Certified bond orders and charges of borepin in the Pariser–Parr–Pople model

The molecule is C₆H₇B, with the SMILES B1C=CC=CC=C1. Its seven heavy atoms, numbered in that order, have one π orbital each, and the seven bonds are 1–2–…–7 and 1–7. The Hamiltonian is H = −t Σ hᵢⱼ + Σ εᵢnᵢ + U Σ nᵢ↑nᵢ↓ + Σ Vᵢⱼ(nᵢ − zᵢ)(nⱼ − zⱼ), where hᵢⱼ = Σσ (c†ᵢσ cⱼσ + h.c.) hops along a bond. Here t = 2.4 eV and U = 11.13 eV. The site energy εᵢ is 9 eV on boron 1, and 0 elsewhere. The core charge zᵢ is 0 on atom 1, and 1 elsewhere. The geometry is idealized as flat, with bonds of 1.4 Å and regular rings. The last sum has each pair of atoms once. At r Å apart, Vᵢⱼ is the Mataga–Nishimoto form U/(1 + Ur/14.4) rounded to 0.01 eV, which at the shortest distances gives 5.35 eV at 1.40 Å, 3.77 eV at 2.523 Å and 3.24 eV at 3.15 Å.

Consider the lowest state of this finite lattice model with six π electrons and total spin S = Sᶻ = 0, or the equal mixture if there are several. We bound its expectation values of 11 local operators X, such as h₂₃, n₄, n₁↑n₁↓ and S₂·S₃. A bond's order is ⟨hᵢⱼ⟩/2.

Bounds are rounded outwards (lower ones down, upper ones up, after a tiny safety margin that can shift even round values). Ratios and percentages come from the printed numbers.

The Hückel levels are −4.437, −2.993, −1.677, 1.068, 2.514, 4.325 and 10.199 eV, so six free electrons close a shell below a gap of 2.745 eV. Atom by atom, the frontier orbitals are (0.23, 0.52, 0.13, −0.43, −0.43, 0.13, 0.52) at −1.677 eV and (0, 0.52, −0.23, −0.42, 0.42, 0.23, −0.52) at 1.068 eV. A Lanczos vector of spin 0 over 1225 determinants shows that the lowest singlet has ⟨H⟩ ≤ −12.6576 eV, against −11.0859 eV for the best determinant found, a correlation energy of 1.5717 eV. So that singlet's ⟨X⟩ lies between the least and greatest values over all moments that obey its ceiling on ⟨H⟩, make ⟨A†B⟩ a positive semidefinite matrix, and have ⟨A†Z⟩ = 0 for Z = Σnᵢ − 6 and the total Sᶻ and S⁺. They are also invariant under spin rotations and the symmetry (2↔7, 3↔6, 4↔5). A and B run over 1, cᵢσ, nᵢ, nᵢ↑nᵢ↓, cᵢ↑cᵢ↓ and the spins Sᵢ and the families below, together with adjoints, spin-rotated images and i ↔ j.

level | added | moments | ⟨H⟩ ≥ | room under the ceiling | room/correlation energy | seconds for all X
1 | nᵢ↓cᵢ↑ on the 7 atoms | 122 | −14.7900 | 2.1324 | 136% | 2.1
2 | c†c and cc on all 21 pairs (the D, Q and G conditions); Sᶻᵢcⱼ↑ + S⁻ᵢcⱼ↓ on the 7 bonds | 528 | −12.9014 | 0.2438 | 16% | 28
3 | nᵢcⱼ↑ on the 7 bonds; c†ⱼ↓cᵢ↑cᵢ↓ on the 7 bonds; Sᶻᵢcₖ↑ + S⁻ᵢcₖ↓ on the 7 pairs i, k two bonds apart | 1099 | −12.8118 | 0.1542 | 9.8% | 90
4 | stationarity conditions, ⟨[H, A†B]⟩ = 0, true of any eigenstate, for A and B of the form cᵢ↑ or nᵢ↓cᵢ↑ | 1129 | −12.8113 | 0.1537 | 9.8% | 91

Each end of each interval on ⟨X⟩ has its own verified certificate.

X | free electrons | level 1 | level 2 | level 3 | level 4 | symmetry-averaged trial state
h₁₂ | 0.599 | [0.26, 1.41] | [0.73, 1.16] | [0.782, 1.118] | [0.865, 1.048] | 0.954
h₂₃ | 1.609 | [0.37, 1.84] | [0.99, 1.55] | [1.075, 1.507] | [1.153, 1.437] | 1.333
h₃₄ | 1.083 | [0.22, 1.83] | [0.77, 1.40] | [0.837, 1.338] | [0.941, 1.244] | 1.089
h₄₅ | 1.493 | [−0.05, 1.95] | [0.87, 1.60] | [0.980, 1.541] | [1.071, 1.453] | 1.298
h₂₃ − h₁₂ | 1.010 | [−0.89, 1.39] | [−0.10, 0.75] | [0.010, 0.673] | [0.159, 0.513] | 0.379
n₁ | 0.130 | [0.03, 1.10] | [0.25, 0.67] | [0.284, 0.613] | [0.364, 0.532] | 0.429
n₄ | 0.962 | [0.60, 1.29] | [0.84, 1.06] | [0.870, 1.038] | [0.918, 0.987] | 0.958
n₁↑n₁↓ | 0.004 | [−0.01, 0.31] | [0.000, 0.081] | [0.002, 0.069] | [0.007, 0.053] | 0.026
n₄↑n₄↓ | 0.231 | [0.00, 0.40] | [0.070, 0.206] | [0.087, 0.197] | [0.099, 0.182] | 0.144
S₁·S₂ | −0.034 | [−0.61, 0.61] | [−0.207, −0.045] | [−0.182, −0.059] | [−0.172, −0.066] | −0.109
S₂·S₃ | −0.243 | [−0.68, 0.68] | [−0.42, −0.17] | [−0.394, −0.201] | [−0.379, −0.215] | −0.303

Level 3 proves that bond 2–3 has a higher order than 1–2. Level 4 proves that the interaction raises ⟨n₁↑n₁↓⟩ and that atom 4 has a positive π charge. No level proves that the interaction lowers ⟨S₂·S₃⟩, as in the trial state. Subtracting level 4's intervals of h₂₃ and h₁₂ would give [0.105, 0.572], 1.32 times as wide as bounding the difference itself. Stationarity narrows the intervals by 14% for S₁·S₂ up to 59% for n₄.

A worse trial state raises the ceiling. At level 3 the interval for h₁₂ then grows like this:

ceiling raised by | room | interval | width/√room
0 | 0.1542 | [0.782, 1.118] | 0.86
0.2 | 0.3542 | [0.681, 1.189] | 0.85
0.5 | 0.6542 | [0.566, 1.256] | 0.85
2 | 2.1542 | [0.160, 1.393] | 0.84

From the first row to the third, the width goes as the room to the power 0.50, near the ½ expected if the least energy at fixed ⟨X⟩ is quadratic in ⟨X⟩.